Power iteration with two-sided bounds for atoms coupled to cavities on a trigonal bipyramid

The bonds ⟨ij⟩ are 1–2, 1–3, 1–4, 1–5, 2–3, 2–4, 2–5, 3–4, 3–5. N bosonic excitations hop by −Σ t(bᵢ†bⱼ + bⱼ†bᵢ). On sites 4 and 5 a two-level atom holds at most one, at energy δ, and elsewhere a cavity holds any number, at energy 0. Enclose the lowest eigenvalue E₀ for
  (a) N = 4; t = 1; δ = −1
  (b) N = 4; t = 1; δ = 0
  (c) N = 4; t = 1 on 1–2, 1–3, 2–3 and 2 elsewhere; δ = −4

Bounds are rounded outwards (lower ones down, upper ones up). Percentages come from the rounded numbers as printed.

(a) Use the symmetric wavefunction ψ of the N positions, labelled by the sites' occupations. A hop from a site with n bosons then carries a factor n. No off-diagonal element is positive, so by Perron–Frobenius some ground state is nonnegative and has every symmetry. Up to the site permutations (1 2 3), (1 2) and (4 5), the amplitudes (with their weights) are ψ₁ on 40000 (3), ψ₂ on 31000 (24), ψ₃ on 30010 (24), ψ₄ on 22000 (18), ψ₅ on 21100 (36), ψ₆ on 21010 (144), ψ₇ on 20011 (36), ψ₈ on 11110 (48), ψ₉ on 11011 (72). The weight w counts the configurations that share an amplitude, times N!/Π nᵢ!. H is symmetric for the squared norm Σ wψ², and ⟨H⟩ = Σ wψ(Hψ)/Σ wψ². On the amplitudes, H acts as
  (Hψ)₁ = −8ψ₂ − 8ψ₃
  (Hψ)₂ = −ψ₁ − ψ₂ − 2ψ₃ − 3ψ₄ − 3ψ₅ − 6ψ₆
  (Hψ)₃ = −ψ₁ − 2ψ₂ − ψ₃ − 6ψ₆ − 3ψ₇
  (Hψ)₄ = −4ψ₂ − 4ψ₅ − 8ψ₆
  (Hψ)₅ = −2ψ₂ − 2ψ₄ − 4ψ₅ − 4ψ₆ − 4ψ₈
  (Hψ)₆ = −ψ₂ − ψ₃ − ψ₄ − ψ₅ − 4ψ₆ − ψ₇ − 2ψ₈ − 2ψ₉
  (Hψ)₇ = −2ψ₃ − 4ψ₆ − 2ψ₇ − 4ψ₉
  (Hψ)₈ = −3ψ₅ − 6ψ₆ − ψ₈ − 3ψ₉
  (Hψ)₉ = −4ψ₆ − 2ψ₇ − 2ψ₈ − 4ψ₉

For any positive ψ, E₀ lies between the least and the greatest ratio Hψ/ψ (Collatz–Wielandt), taken entry by entry. A well-chosen constant minus H amplifies the ground state. Apply −4 − H repeatedly, removing common factors. Each row gives valid bounds, rounded outwards, with the first entry that sets each, and the best are kept:
ψ | Hψ | least ratio | greatest ratio
(1, 1, 1, 1, 1, 1, 1, 1, 1) | (−16, −16, −13, −16, −16, −13, −12, −13, −12) | −16.0000 (ψ₁) | −12.0000 (ψ₇)
(12, 12, 9, 12, 12, 9, 8, 9, 8) | (−168, −168, −123, −168, −168, −123, −102, −123, −102) | −14.0000 (ψ₁) | −12.7500 (ψ₇)
(120, 120, 87, 120, 120, 87, 70, 87, 70) | (−1656, −1656, −1179, −1656, −1656, −1179, −942, −1179, −942) | −13.8000 (ψ₁) | −13.4571 (ψ₇)
The last ψ has ⟨H⟩ = (−596160 − 4769280 − 2461752 − 3576960 − 7153920 − 14770512 − 2373840 − 4923504 − 4747680)/(43200 + 345600 + 181656 + 259200 + 518400 + 1089936 + 176400 + 363312 + 352800) ≤ −13.6236.

Hence −13.8 ≤ E₀ ≤ −13.6236, a gap of 1.5% of the trial energy's depth below the best unsymmetrized configuration (at −2). Numerically (uncertified) E₀ ≈ −13.6261, so the lower bound has 99% of the slack.

(b) Now
  (Hψ)₁ = −8ψ₂ − 8ψ₃
  (Hψ)₂ = −ψ₁ − ψ₂ − 2ψ₃ − 3ψ₄ − 3ψ₅ − 6ψ₆
  (Hψ)₃ = −ψ₁ − 2ψ₂ − 6ψ₆ − 3ψ₇
  (Hψ)₄ = −4ψ₂ − 4ψ₅ − 8ψ₆
  (Hψ)₅ = −2ψ₂ − 2ψ₄ − 4ψ₅ − 4ψ₆ − 4ψ₈
  (Hψ)₆ = −ψ₂ − ψ₃ − ψ₄ − ψ₅ − 3ψ₆ − ψ₇ − 2ψ₈ − 2ψ₉
  (Hψ)₇ = −2ψ₃ − 4ψ₆ − 4ψ₉
  (Hψ)₈ = −3ψ₅ − 6ψ₆ − 3ψ₉
  (Hψ)₉ = −4ψ₆ − 2ψ₇ − 2ψ₈ − 2ψ₉

Apply −4 − H repeatedly:
ψ | Hψ | least ratio | greatest ratio
(1, 1, 1, 1, 1, 1, 1, 1, 1) | (−16, −16, −12, −16, −16, −12, −10, −12, −10) | −16.0000 (ψ₁) | −10.0000 (ψ₇)
(6, 6, 4, 6, 6, 4, 3, 4, 3) | (−80, −80, −51, −80, −80, −51, −36, −51, −36) | −13.3334 (ψ₁) | −12.0000 (ψ₇)
(56, 56, 35, 56, 56, 35, 24, 35, 24) | (−728, −728, −450, −728, −728, −450, −306, −450, −306) | −13.0000 (ψ₁) | −12.7500 (ψ₇)
(252, 252, 155, 252, 252, 155, 105, 155, 105) | (−3256, −3256, −2001, −3256, −3256, −2001, −1350, −2001, −1350) | −12.9207 (ψ₁) | −12.8571 (ψ₇)
The last ψ has ⟨H⟩ = −148763952/11523924 ≤ −12.9091.

Hence −12.9207 ≤ E₀ ≤ −12.9091, a gap of 0.090% of the trial energy's depth below the best unsymmetrized configuration (at 0). Numerically E₀ ≈ −12.9092, so the lower bound has over 99% of the slack.

(c) Now
  (Hψ)₁ = −8ψ₂ − 16ψ₃
  (Hψ)₂ = −ψ₁ − ψ₂ − 4ψ₃ − 3ψ₄ − 3ψ₅ − 12ψ₆
  (Hψ)₃ = −2ψ₁ − 4ψ₂ − 4ψ₃ − 6ψ₆ − 6ψ₇
  (Hψ)₄ = −4ψ₂ − 4ψ₅ − 16ψ₆
  (Hψ)₅ = −2ψ₂ − 2ψ₄ − 4ψ₅ − 8ψ₆ − 8ψ₈
  (Hψ)₆ = −2ψ₂ − ψ₃ − 2ψ₄ − 2ψ₅ − 7ψ₆ − 2ψ₇ − 2ψ₈ − 4ψ₉
  (Hψ)₇ = −4ψ₃ − 8ψ₆ − 8ψ₇ − 4ψ₉
  (Hψ)₈ = −6ψ₅ − 6ψ₆ − 4ψ₈ − 6ψ₉
  (Hψ)₉ = −8ψ₆ − 2ψ₇ − 4ψ₈ − 10ψ₉

Apply −2 − H repeatedly:
ψ | Hψ | least ratio | greatest ratio
(1, 1, 1, 1, 1, 1, 1, 1, 1) | (−24, −24, −22, −24, −24, −22, −24, −22, −24) | −24.0000 (ψ₁) | −22.0000 (ψ₃)
(11, 11, 10, 11, 11, 10, 11, 10, 11) | (−248, −248, −232, −248, −248, −232, −252, −232, −252) | −23.2000 (ψ₃) | −22.5454 (ψ₁)
(113, 113, 106, 113, 113, 106, 115, 106, 115) | (−2600, −2600, −2428, −2600, −2600, −2428, −2652, −2428, −2652) | −23.0609 (ψ₇) | −22.9056 (ψ₃)
The last ψ has ⟨H⟩ = (−881400 − 7051200 − 6176832 − 5288400 − 10576800 − 37060992 − 10979280 − 12353664 − 21958560)/(38307 + 306456 + 269664 + 229842 + 459684 + 1617984 + 476100 + 539328 + 952200) ≤ −22.9728.

Hence −23.0609 ≤ E₀ ≤ −22.9728, a gap of 0.59% of the trial energy's depth below the best unsymmetrized configuration (at −8). Numerically E₀ ≈ −22.9730, so the lower bound has over 99% of the slack.